Certified bond orders and charges of a C₁₂H₁₂ non-Kekulé diradical with one pentagon in the Hubbard model

The molecule is C₁₂H₁₂, with the SMILES [CH2]C(=C)C1=CC=C(C([CH2])=C)C1=C. Its 12 carbons, numbered in that order, have one π orbital each, and the 12 bonds are 1–2–3, 4–5–6–7–8–9, 11–12, 2–4, 4–11, 7–11 and 8–10. The Hamiltonian is H = −t Σ hᵢⱼ + U Σ nᵢ↑nᵢ↓, where hᵢⱼ = Σσ (c†ᵢσ cⱼσ + h.c.) hops along a bond. Here t = 1 and U = 2, so energies are in units of t.

Consider the lowest state of this finite lattice model with 12 π electrons and total spin S = Sᶻ = 0, or the equal mixture if there are several. We bound its expectation values of 12 local operators X, such as h₁₁,₁₂, n₄, n₁₂↑n₁₂↓ and S₁₁·S₁₂. A bond's order is ⟨hᵢⱼ⟩/2.

Bounds are rounded outwards (lower ones down, upper ones up, after a tiny safety margin that can shift even round values). Ratios and percentages come from the printed numbers.

The Hückel levels are −2.385, −1.802, −1.323, −1, −0.445, 0 (twice), 0.225, 1.247, 1.271, 2 and 2.212, so 12 free electrons leave an open shell, with two in the two orbitals at 0. A Lanczos vector of spin 0 over 853,776 determinants shows that the lowest singlet has ⟨H⟩ ≤ −9.2933, against −8.6374 for the best determinant found, a correlation energy of 0.6559. So that singlet's ⟨X⟩ lies between the least and greatest values over all moments that obey its ceiling on ⟨H⟩, make ⟨A†B⟩ a positive semidefinite matrix, and have ⟨A†Z⟩ = 0 for Z = Σnᵢ − 12 and the total Sᶻ and S⁺. They are also invariant under spin rotations and the eight permutations of the atoms that preserve H. A and B run over 1, cᵢσ, nᵢ, nᵢ↑nᵢ↓, cᵢ↑cᵢ↓ and the spins Sᵢ and the families below, together with adjoints, spin-rotated images and i ↔ j.

level | added | moments | ⟨H⟩ ≥ | room under the ceiling | room/correlation energy | seconds for all X
1 | nᵢ↓cᵢ↑ on the 12 atoms | 262 | −10.0765 | 0.7832 | 119% | 2.7
2 | Sᶻᵢcⱼ↑ + S⁻ᵢcⱼ↓ on the 12 bonds | 517 | −9.5961 | 0.3028 | 46% | 5.3
3 | Sᶻᵢcₖ↑ + S⁻ᵢcₖ↓ on the 17 pairs i, k two bonds apart; nᵢcⱼ↑ on the 12 bonds | 1670 | −9.4192 | 0.1259 | 19% | 98
4 | stationarity conditions, ⟨[H, A†B]⟩ = 0, true of any eigenstate, for A and B of the form cᵢ↑ or nᵢ↓cᵢ↑ | 1735 | −9.4164 | 0.1231 | 19% | 100

Each end of each interval on ⟨X⟩ has its own verified certificate.

X | level 1 | level 2 | level 3 | level 4 | symmetry-averaged trial state
h₁₂ | [0.72, 1.41] | [0.88, 1.35] | [0.988, 1.296] | [1.038, 1.273] | 1.187
h₂₄ | [0.03, 1.47] | [0.34, 1.28] | [0.516, 1.131] | [0.628, 0.985] | 0.771
h₄₅ | [0.23, 1.82] | [0.67, 1.69] | [0.906, 1.575] | [0.977, 1.488] | 1.363
h₄,₁₁ | [0.08, 1.34] | [0.31, 1.17] | [0.478, 1.020] | [0.604, 0.931] | 0.716
h₁₁,₁₂ | [0.02, 1.98] | [0.66, 1.89] | [1.044, 1.786] | [1.142, 1.707] | 1.556
h₁₁,₁₂ − h₄,₁₁ | [−1.14, 1.83] | [−0.42, 1.52] | [0.086, 1.264] | [0.246, 1.049] | 0.840
n₄ | [0.62, 1.43] | [0.79, 1.29] | [0.878, 1.190] | [0.970, 1.096] | 1.039
n₁₂ | [0.27, 1.63] | [0.48, 1.32] | [0.639, 1.165] | [0.779, 1.046] | 0.882
n₄↑n₄↓ | [0.00, 0.48] | [0.06, 0.37] | [0.102, 0.302] | [0.130, 0.262] | 0.203
n₁₂↑n₁₂↓ | [−0.01, 0.64] | [−0.01, 0.37] | [0.013, 0.254] | [0.060, 0.200] | 0.099
S₄·S₁₁ | [−0.67, 0.67] | [−0.34, 0.08] | [−0.194, 0.010] | [−0.187, 0.003] | −0.066
S₁₁·S₁₂ | [−0.72, 0.72] | [−0.60, −0.04] | [−0.517, −0.184] | [−0.439, −0.206] | −0.385

Level 3 proves that bond 11–12 has a higher order than 4–11. No level proves that atom 4 has a negative π charge or that atom 12 has a positive π charge, as in the trial state. Subtracting level 4's intervals of h₁₁,₁₂ and h₄,₁₁ would give [0.211, 1.103], 1.11 times as wide as bounding the difference itself. Stationarity narrows the intervals by 7% for S₄·S₁₁ up to 60% for n₄.

A worse trial state raises the ceiling. At level 3 the interval for h₄,₁₁ then grows like this:

ceiling raised by | room | interval | width/√room
0 | 0.1259 | [0.478, 1.020] | 1.5
0.1 | 0.2259 | [0.375, 1.100] | 1.5
0.4 | 0.5259 | [0.156, 1.251] | 1.5
2 | 2.1259 | [−0.506, 1.415] | 1.3

From the first row to the third, the width goes as the room to the power 0.49, near the ½ expected if the least energy at fixed ⟨X⟩ is quadratic in ⟨X⟩.